Whole electrons as constraints: nitrosyl chloride (ClNO) as the N–O bond stretches, (6e, 6o)

The model geometry is Cs, with these bond lengths in Å: N–Cl 1.96; N–O 1.13. Angle: O–N–Cl 114°. From there N–O is set to r = 1.13, 1.9, 2.3 and 2.8 Å, the pieces moving rigidly. At each point H is the Coulomb Hamiltonian of 6 electrons in the 6 active orbitals of a ¹A′ CASSCF/cc-pVDZ solution, with 13 inner orbitals (11 a′, 2 a″) kept full. This finite model is defined by its integrals in double precision, and its lower bounds say nothing about the continuum.

The active orbitals are rotated to diagonalize their Löwdin population on one side of the bond, A (Cl and N), assigned to A if that exceeds ½, and made natural within each side. At 2.8 Å, A has orbitals 1, 2, 3 and 4 of these (Cs labels):
1 (a′): σ(N–Cl); Cl 3p 53%, N 2p 45%
2 (a″): N 2pπ
3 (a′): N 2p
4 (a′): σ*(N–Cl); N 2p 51%, Cl 3p 43%
5 (a′): O 2p
6 (a″): O 2pπ

E(r) is H's lowest singlet eigenvalue, in millihartree (mEh) from −588.834 hartree, and the stretching energy is E(2.8 Å) − E(1.13 Å). Do the density-matrix lower bounds share out fractions of an electron, and what does it buy to forbid that?

Energy bounds are rounded outwards (lower ones down, upper ones up). The gaps and percentages that follow come from the printed numbers.

⟨H⟩ is linear in the one- and two-electron density matrices (the moments), so its minimum under conditions that every state obeys is a lower bound, here certified in interval arithmetic. The minimizing moments are called the optimum. With annihilators a, occupations n = a†a and their total N, ⟨B†B⟩ ≥ 0 for any linear combination B of monomials aa (D), a†a† (Q) or a†a (G). For aaa (T1) or a†aa (T2), the three-electron terms cancel in ⟨B†B + BB†⟩ ≥ 0. The moments are spin-invariant, and obey the sum rules ⟨X(N − 6)⟩ = ⟨XS_z⟩ = 0 for X = 1 or a†a.

A count K, meaning a sum of occupations with integer coefficients, has integer eigenvalues, so ⟨(K − j)(K − j − 1)⟩ ≥ 0 for every whole j. This cut is linear in the moments. It says that if ⟨K⟩ has the fractional part f, then K's variance is at least f(1 − f), where G only asks for 0.

Full CI gives a numerically exact trial state Ψ, and a stretching energy of 159.423 mEh. Each lower bound below is followed by its gap to the trial energy, as a share of that. N_A counts the active electrons on A, and is listed by its mean and variance (rounded and uncertified).
r | E ≤ | N_A in Ψ | E ≥ by DQG | its N_A | E ≥ by DQG+T1+T2 | its N_A
1.13 Å | −0.148 | 3.785, 0.618 | −5.39 (3.3%) | 3.785, 0.600 | −0.454 (0.19%) | 3.785, 0.616
1.9 Å | 144.85 | 3.949, 0.170 | 130.40 (9.1%) | 3.932, 0.161 | 142.56 (1.4%) | 3.943, 0.167
2.3 Å | 157.788 | 3.990, 0.041 | 147.84 (6.2%) | 3.981, 0.047 | 157.109 (0.43%) | 3.986, 0.042
2.8 Å | 159.275 | 3.999, 0.007 | 153.90 (3.4%) | 3.995, 0.011 | 159.155 (0.075%) | 3.998, 0.007
At 2.8 Å neither optimum clearly breaks the cut for N_A, but other counts can still be too sharp.

At 2.8 Å, Ψ has the leading weights |211011⟩ 0.913, |011211⟩ 0.053, |111111⟩ 0.027, |210021⟩ 0.0031 (digits are occupations), and the mean occupations 1.87, 1.00, 1.00, 0.13, 1.00, 1.00. The DQG optimum has 1.85, 1.00, 1.00, 0.15, 1.01, 1.00. A search over coefficients 0 and ±1 now adds, at first one at a time, cuts that are violated by over 0.001 (n with no arrow counts both spins). Each line describes the optimum under the cuts above it, only the first few are shown, and a sum marked ≈ was taken before rounding. From DQG, each line's cut is the best of up to six tried.

From DQG, where E ≥ 153.90:
K = n₁↑ + n₄↑ + n₅↑ has the mean 1.5023 and the variance 0.2461, below 0.5023×0.4977 = 0.2500 (in Ψ, 1.5005 and 0.2591). Imposing ⟨(K − 1)(K − 2)⟩ ≥ 0 gives E ≥ 153.92, with 0.4% of the gap closed.
K = n₁↑ + n₃↑ + n₄↑ has the mean 1.4981 and the variance 0.2478, below 0.4981×0.5019 = 0.2500 (in Ψ, 1.4994 and 0.2592). Imposing ⟨(K − 1)(K − 2)⟩ ≥ 0 gains next to nothing.

At 1.9 Å, the orbitals are 1 [σ(N–Cl), a′], 2 [N 2pπ, a″], 3 [N 2p, a′], 4 [σ*(N–Cl), a′], 5 [O 2p, a′] and 6 [O 2pπ, a″], with the first 4 on A. Ψ has the leading weights |211011⟩ 0.744, |210021⟩ 0.083, |212001⟩ 0.047, |011211⟩ 0.043, and the mean occupations 1.87, 0.99, 0.96, 0.13, 1.04, 1.01. The DQG optimum has 1.85, 0.98, 0.95, 0.14, 1.05, 1.02.

From DQG, where E ≥ 130.40:
K = n₁↑ + n₄↑ − n₆↓ has the mean 0.4885 and the variance 0.2419, below 0.4885×0.5115 = 0.2499 (in Ψ, 0.4934 and 0.2566). Imposing ⟨K(K − 1)⟩ ≥ 0 gives E ≥ 130.53, with 0.9% of the gap closed.
K = n₂↑ + n₆ has the mean 1.5092 and the variance 0.2478, below 0.5092×0.4908 = 0.2499 (in Ψ, 1.5054 and 0.2520). Imposing ⟨(K − 1)(K − 2)⟩ ≥ 0 gains next to nothing.

The lower bounds after up to 12 such cuts each, with the share of each gap that the cut for N_A alone closes, and that all of them close (– if the search found none violated by over 0.001 at the start, or there was no gap):
r | DQG and cuts | N_A alone | all cuts | DQG+T1+T2 and cuts | N_A alone | all cuts
1.13 Å | −5.32 (3.2%) | – | 1.3% | −0.454 (0.19%) | – | –
1.9 Å | 130.56 (9.0%) | – | 1.1% | 142.56 (1.4%) | – | –
2.3 Å | 147.86 (6.2%) | – | 0.2% | 157.109 (0.43%) | – | –
2.8 Å | 153.93 (3.4%) | – | 0.6% | 159.155 (0.075%) | – | –

At 2.8 Å, DQG with cuts (2.6 s, the whole search included) is still looser than DQG+T1+T2 without (0.7 s). In this orbital space the stretching energy is at least 153.90 − (−0.148) = 154.048 mEh by DQG, and at least 159.155 − (−0.148) = 159.303 by DQG+T1+T2.